Uncertainty principles compared for a quadratic potential with a 1/r⁴ core in four dimensions

(a) A particle in four dimensions has H = −∇² + V with V = r²/4 + 1/(4r⁴) (ħ²/2m = 1). E₀ is its lowest energy. Find which inequalities for the kinetic energy T bound E₀, and how well.
(b) As in (a), with V = r²/2 + 1/(4r⁴).
(c) As in (a), with V = 2r² + 1/(4r⁴).

Bounds are rounded outwards (lower ones down, upper ones up). Gaps and percentages come from the rounded numbers as printed.

(a) The ground state has no node, so work among radial states. Here ∇²ψ = ψ″ + 3ψ′/r, with weight r³.

The radial field r^q has divergence (q + 3)r^(q − 1), so Cauchy–Schwarz gives 4T⟨r^(2q)⟩ ≥ (q + 3)²⟨r^(q − 1)⟩². The power means ⟨r^k⟩^(1/k) grow with k.

Hardy, q = −1. T ≥ ⟨1/r²⟩, so H ≥ U = r²/4 + 1/r² + 1/(4r⁴), and
  r⁴(U − 21/20) = r⁶/4 − 21r⁴/20 + r² + 1/4 = (r² − 11/5)²(r²/4 + 1/20) + r²/100 + 1/125 ≥ 0
gives E₀ ≥ 21/20 = 1.05.

Coulomb, q = 0. With s = 1/⟨1/r⟩, T ≥ 9/(4s²), while ⟨r²⟩ ≥ s² and ⟨1/r⁴⟩ ≥ 1/s⁴. So ⟨H⟩ ≥ F = s²/4 + 9/(4s²) + 1/(4s⁴), and
  s⁴(F − 61/40) = s⁶/4 − 61s⁴/40 + 9s²/4 + 1/4 = (s² − 31/10)²(s²/4 + 1/40) + s²/400 + 39/4000 ≥ 0
gives E₀ ≥ 61/40 = 1.525.

Heisenberg, q = 1. With s = √⟨r²⟩, T ≥ 4/s², while ⟨r²⟩ = s² and ⟨1/r⁴⟩ ≥ 1/s⁴. So ⟨H⟩ ≥ F = s²/4 + 4/s² + 1/(4s⁴), and
  s⁴(F − 2) = s⁶/4 − 2s⁴ + 4s² + 1/4 = (1/4)s²(s² − 4)² + 1/4 ≥ 0
gives E₀ ≥ 2.

Upper bound. The mean energy of any trial state is at least E₀. Take ψ = φ = r^(3/5) e^(−3r²/10), so that ψ′/φ = 3/(5r) − 3r/5. Averaging over the normalized φ², ⟨rⁿ⁺²⟩/⟨rⁿ⟩ = (5n + 26)/6, so ⟨1/r⁴⟩ = 3/8, ⟨1/r²⟩ = 3/8 and ⟨r²⟩ = 13/3. Then
  kinetic = ⟨9r²/25 − 18/25 + 9/(25r²)⟩ = 39/25 − 18/25 + 27/200 = 39/40
  potential = ⟨r²/4 + 1/(4r⁴)⟩ = 13/12 + 3/32 = 113/96
and E₀ ≤ 39/40 + 113/96 = 1033/480 < 2.153.

So 2.000 ≤ E₀ ≤ 2.153, a gap of 9.2% of the zero-point energy (1.66). Numerically (uncertified) E₀ ≈ 2.1325. On the same scale the lower bounds 1.050, 1.525 and 2.000 miss it by 65%, 37% and 8.0%, and the upper by 1.2%.

(b) Hardy, q = −1. T ≥ ⟨1/r²⟩, so H ≥ U = r²/2 + 1/r² + 1/(4r⁴), and
  r⁴(U − 121/80) = r⁶/2 − 121r⁴/80 + r² + 1/4 = (r² − 8/5)²(r²/2 + 7/80) + 13/500 ≥ 0
gives E₀ ≥ 121/80 > 1.512.

Coulomb, q = 0. With s = 1/⟨1/r⟩, T ≥ 9/(4s²), while ⟨r²⟩ ≥ s² and ⟨1/r⁴⟩ ≥ 1/s⁴. So ⟨H⟩ ≥ F = s²/2 + 9/(4s²) + 1/(4s⁴), and
  s⁴(F − 13/6) = s⁶/2 − 13s⁴/6 + 9s²/4 + 1/4 = (s² − 9/4)²(s²/2 + 13/480) + (9/160)(s² − 17/12)² ≥ 0
gives E₀ ≥ 13/6 > 2.166.

Heisenberg, q = 1. With s = √⟨r²⟩, T ≥ 4/s², while ⟨r²⟩ = s² and ⟨1/r⁴⟩ ≥ 1/s⁴. So ⟨H⟩ ≥ F = s²/2 + 4/s² + 1/(4s⁴), and
  s⁴(F − 57/20) = s⁶/2 − 57s⁴/20 + 4s² + 1/4 = (s² − 23/8)²(s²/2 + 1/40) + 7s²/640 + 111/2560 ≥ 0
gives E₀ ≥ 57/20 = 2.85.

Upper bound. Take ψ = φ = r^(11/5) e^(−12r/5), so that ψ′/φ = 11/(5r) − 12/5. Averaging over the normalized φ², ⟨rⁿ⁺¹⟩/⟨rⁿ⟩ = (5n + 42)/24, so ⟨1/r⁴⟩ = 192/407, ⟨1/r²⟩ = 18/37, ⟨1/r⟩ = 24/37 and ⟨r²⟩ = 329/96. Then
  kinetic = ⟨144/25 − 264/(25r) + 121/(25r²)⟩ = 144/25 − 6336/925 + 2178/925 = 234/185
  potential = ⟨r²/2 + 1/(4r⁴)⟩ = 329/192 + 48/407 = 143119/78144
and E₀ ≤ 234/185 + 143119/78144 < 3.097.

A more flexible state does better. Take ψ = (1 − r/5)φ with φ = r² e^(−2r), so that ψ′/φ = 2r/5 − 13/5 + 2/r. Averaging over the normalized φ², ⟨rⁿ⁺¹⟩/⟨rⁿ⟩ = (n + 8)/4, so ⟨1/r⁴⟩ = 32/105, ⟨1/r³⟩ = 32/105, ⟨1/r²⟩ = 8/21, ⟨1/r⟩ = 4/7, ⟨r⟩ = 2, ⟨r²⟩ = 9/2, ⟨r³⟩ = 45/4 and ⟨r⁴⟩ = 495/16. Then
  norm = ⟨r²/25 − 2r/5 + 1⟩ = 9/50 − 4/5 + 1 = 19/50
  kinetic = ⟨4r²/25 − 52r/25 + 209/25 − 52/(5r) + 4/r²⟩ = 18/25 − 104/25 + 209/25 − 208/35 + 32/21 = 263/525
  potential = ⟨r⁴/50 − r³/5 + r²/2 + 1/(100r²) − 1/(10r³) + 1/(4r⁴)⟩ = 99/160 − 9/4 + 9/4 + 2/525 − 16/525 + 8/105 = 11227/16800
and E₀ ≤ (263/525 + 11227/16800)/(19/50) = 19643/6384 < 3.077.

So 2.850 ≤ E₀ ≤ 3.077, a gap of 9.8% of the zero-point energy (2.31). Numerically (uncertified) E₀ ≈ 3.0627. On the same scale the lower bounds 1.512, 2.166 and 2.850 miss it by 67%, 39% and 9.2%, and the upper bounds 3.097 and 3.077 by 1.5% and 0.62%.

(c) Hardy, q = −1. T ≥ ⟨1/r²⟩, so H ≥ U = 2r² + 1/r² + 1/(4r⁴), and
  r⁴(U − 179/56) = 2r⁶ − 179r⁴/56 + r² + 1/4 = (r² − 7/8)²(2r² + 17/56) + 9/512 ≥ 0
gives E₀ ≥ 179/56 > 3.196.

Coulomb, q = 0. With s = 1/⟨1/r⟩, T ≥ 9/(4s²), while ⟨r²⟩ ≥ s² and ⟨1/r⁴⟩ ≥ 1/s⁴. So ⟨H⟩ ≥ F = 2s² + 9/(4s²) + 1/(4s⁴), and
  s⁴(F − 111/25) = 2s⁶ − 111s⁴/25 + 9s²/4 + 1/4 = 2s²(s² − 23/20)² + (4/25)(s² − 5/4)² + s²/200 ≥ 0
gives E₀ ≥ 111/25 = 4.44.

Heisenberg, q = 1. With s = √⟨r²⟩, T ≥ 4/s², while ⟨r²⟩ = s² and ⟨1/r⁴⟩ ≥ 1/s⁴. So ⟨H⟩ ≥ F = 2s² + 4/s² + 1/(4s⁴), and
  s⁴(F − 23/4) = 2s⁶ − 23s⁴/4 + 4s² + 1/4 = 2s²(s² − 3/2)² + (1/4)(s² − 1)² ≥ 0
gives E₀ ≥ 23/4 = 5.75.

Upper bound. Take ψ = φ = r^(13/6) e^(−10r/3), so that ψ′/φ = 13/(6r) − 10/3. Averaging over the normalized φ², ⟨rⁿ⁺¹⟩/⟨rⁿ⟩ = (3n + 25)/20, so ⟨1/r⁴⟩ = 5000/2717, ⟨1/r²⟩ = 200/209, ⟨1/r⟩ = 10/11 and ⟨r²⟩ = 7/4. Then
  kinetic = ⟨100/9 − 130/(9r) + 169/(36r²)⟩ = 100/9 − 1300/99 + 8450/1881 = 1550/627
  potential = ⟨2r² + 1/(4r⁴)⟩ = 7/2 + 1250/2717 = 21519/5434
and E₀ ≤ 1550/627 + 21519/5434 < 6.433.

So 5.750 ≤ E₀ ≤ 6.433, a gap of 15% of the zero-point energy (4.49). Numerically (uncertified) E₀ ≈ 6.3755. On the same scale the lower bounds 3.196, 4.440 and 5.750 miss it by 71%, 43% and 14%, and the upper by 1.3%.